A one-dimensional cluster A₃B₂ with contact forces

The real line holds three bosons A of mass 3 and two bosons B of mass 1. H = Σpᵢ²/2mᵢ + Σgᵢⱼδ(xᵢ − xⱼ) over ten pairs (ħ = 1), where g(AA) = −2, g(AB) = −1 and g(BB) = −4. Is A₃B₂ stable, and where is the bottom E of its spectrum?

Decimal bounds, including those on the margin of stability, are rounded outwards (lower ones down, upper ones up). Percentages come from the printed bounds.

A pair of reduced mass μ has the cusp exp(−κ|x|), with κ = −μg: κ(AA) = 2 × 3/2 = 3, κ(AB) = 1 × 3/4 = 3/4 and κ(BB) = 4 × 1/2 = 2. So A₂ is bound at −½ × 3 × 2 = −3, AB is bound at −½ × 3/4 × 1 = −3/8 and B₂ is bound at −½ × 2 × 4 = −4.

Hall–Post: the internal kinetic energy is the sum of the pairs' relative ones with weights (mᵢ + mⱼ)/11, and each weight divides that pair's energy. That gives E ≥ −3 × 3/(6/11) − 6 × (3/8)/(4/11) − 4/(2/11) = −715/16 = −44.6875.

Barta: E is at least the least Hψ/ψ of any positive ψ. The product ψ of the ten cusps cancels every δ, and decays in each gap at the rate a = Σκ of the pairs spanning it. With vᵢ = −∂ᵢ ln ψ/mᵢ, the six orderings up to reflection have
ordering | a | v | Hψ/ψ = −Σ½mv² | probability, rounded to sum to 1
AAABB | 15/2, 9, 9/2, 17/4 | −5/2, −1/2, 3/2, 1/4, 17/4 | −75/8 − 3/8 − 27/8 − 1/32 − 289/32 = −355/16 | 0.3964
AABAB | 15/2, 9, 41/4, 17/4 | −5/2, −1/2, −5/4, 2, 17/4 | −75/8 − 3/8 − 25/32 − 6 − 289/32 = −409/16 | 0.1741
AABBA | 15/2, 9, 41/4, 15/2 | −5/2, −1/2, −5/4, 11/4, 5/2 | −75/8 − 3/8 − 25/32 − 121/32 − 75/8 = −379/16 | 0.0986
ABAAB | 15/2, 41/4, 41/4, 17/4 | −5/2, −11/4, 0, 2, 17/4 | −75/8 − 121/32 − 6 − 289/32 = −451/16 | 0.1528
ABABA | 15/2, 41/4, 41/4, 15/2 | −5/2, −11/4, 0, 11/4, 5/2 | −75/8 − 121/32 − 121/32 − 75/8 = −421/16 | 0.0433
BAAAB | 17/4, 41/4, 41/4, 17/4 | −17/4, −2, 0, 2, 17/4 | −289/32 − 6 − 6 − 289/32 = −481/16 | 0.1348
The least value, in BAAAB, proves E ≥ −481/16 = −30.0625. The probabilities go as 1/Πa, halved for ABABA and BAAAB with no separate mirror image, and averaging with their unrounded values gives E ≤ −25.0800.

The v need not be a gradient. Squaring ∂ᵢ + mᵢvᵢ proves E ≥ −max Σ½mv² whenever the separation speeds of two neighbours, before and after their exchange, add up to at least −2g: 4 for AA, 2 for AB and 8 for BB. The optimum rounds to this, with v reversed and negated in mirror images.
ordering | v | Σ½mv²
AAABB | −2.61, −0.61, 1.39, 0.77, 4.77 | 25.34735
AABAB | −2.57, −0.57, −0.67, 1.95, 4.24 | 25.3117
AABBA | −2.58, −0.58, −1.12, 2.88, 2.59 | 25.32575
ABAAB | −2.5, −2.15, −0.05, 1.95, 3.98 | 25.31395
ABABA | −2.51, −2.54, 0, 2.54, 2.51 | 25.3519
BAAAB | −3.65, −2, 0, 2, 3.65 | 25.3225
In AAABB, for instance, AA has 2 × 2 = 4, AB has −0.62 + 2.62 = 2 with AABAB and BB has 2 × 4 = 8. Hence E ≥ −25.3519.

For an upper bound, let the rate in a gap depend freely on the two groups that it separates: a = 7.7 for A–A₂B₂, 4.2 for B–A₃B, 9.3 for A₂–AB₂, 10.1 for AB–A₂B and 5 for B₂–A₃.
ordering | probability | v | Σ½mv² | contacts Σga
AAABB | 0.3619 | −77/30, −8/15, 43/30, 0.8, 4.2 | 22.53 | −15.4 − 18.6 − 5 − 16.8 = −55.8
AABAB | 0.1792 | −77/30, −8/15, −0.8, 59/30, 4.2 | 25.25 | −15.4 − 9.3 − 10.1 − 4.2 = −39
AABBA | 0.0977 | −77/30, −8/15, −0.8, 2.4, 77/30 | 23.39 | −15.4 − 9.3 − 40.4 − 7.7 = −72.8
ABAAB | 0.1650 | −77/30, −2.4, 0, 59/30, 4.2 | 27.38 | −7.7 − 10.1 − 20.2 − 4.2 = −42.2
ABABA | 0.0450 | −77/30, −2.4, 0, 2.4, 77/30 | 25.52 | −7.7 − 10.1 − 10.1 − 7.7 = −35.6
BAAAB | 0.1512 | −4.2, −59/30, 0, 59/30, 4.2 | 29.24 | −4.2 − 20.2 − 20.2 − 4.2 = −48.8
The unrounded entries give E ≤ −25.1883, and sums of 3, 8 and 24 such functions, with identical particles told apart and then symmetrized, give −25.2086, −25.2586 and −25.2652 (3.7 s).

Against E ≤ −25.2652, relative gaps are 77% for Hall–Post, 19% for Barta and 0.25% for the unrounded v, whose bound is −25.3288 (20 ms). Uncertified, the optimum's multipliers (and the trial state) give probability 0.326 (0.341) to AAABB, 0.178 (0.177) to AABAB and 0.174 (0.168) to ABAAB, the trial state's three likeliest orderings, while ⟨δ⟩ is 4.33 (4.33) for AA, 2.39 (2.38) for AB and 2.59 (2.56) for BB.

The same bound on the fragments gives thresholds of −16 for B₂ + A₃, at least −15.0043 for B + A₃B, at least −11.7735 for A + A₂B₂, at least −8.6008 for A₂ + AB₂ and at least −4.7516 for AB + A₂B. So A₃B₂ is stable, by at least 9.2652 and at most 9.3288, against B₂ + A₃.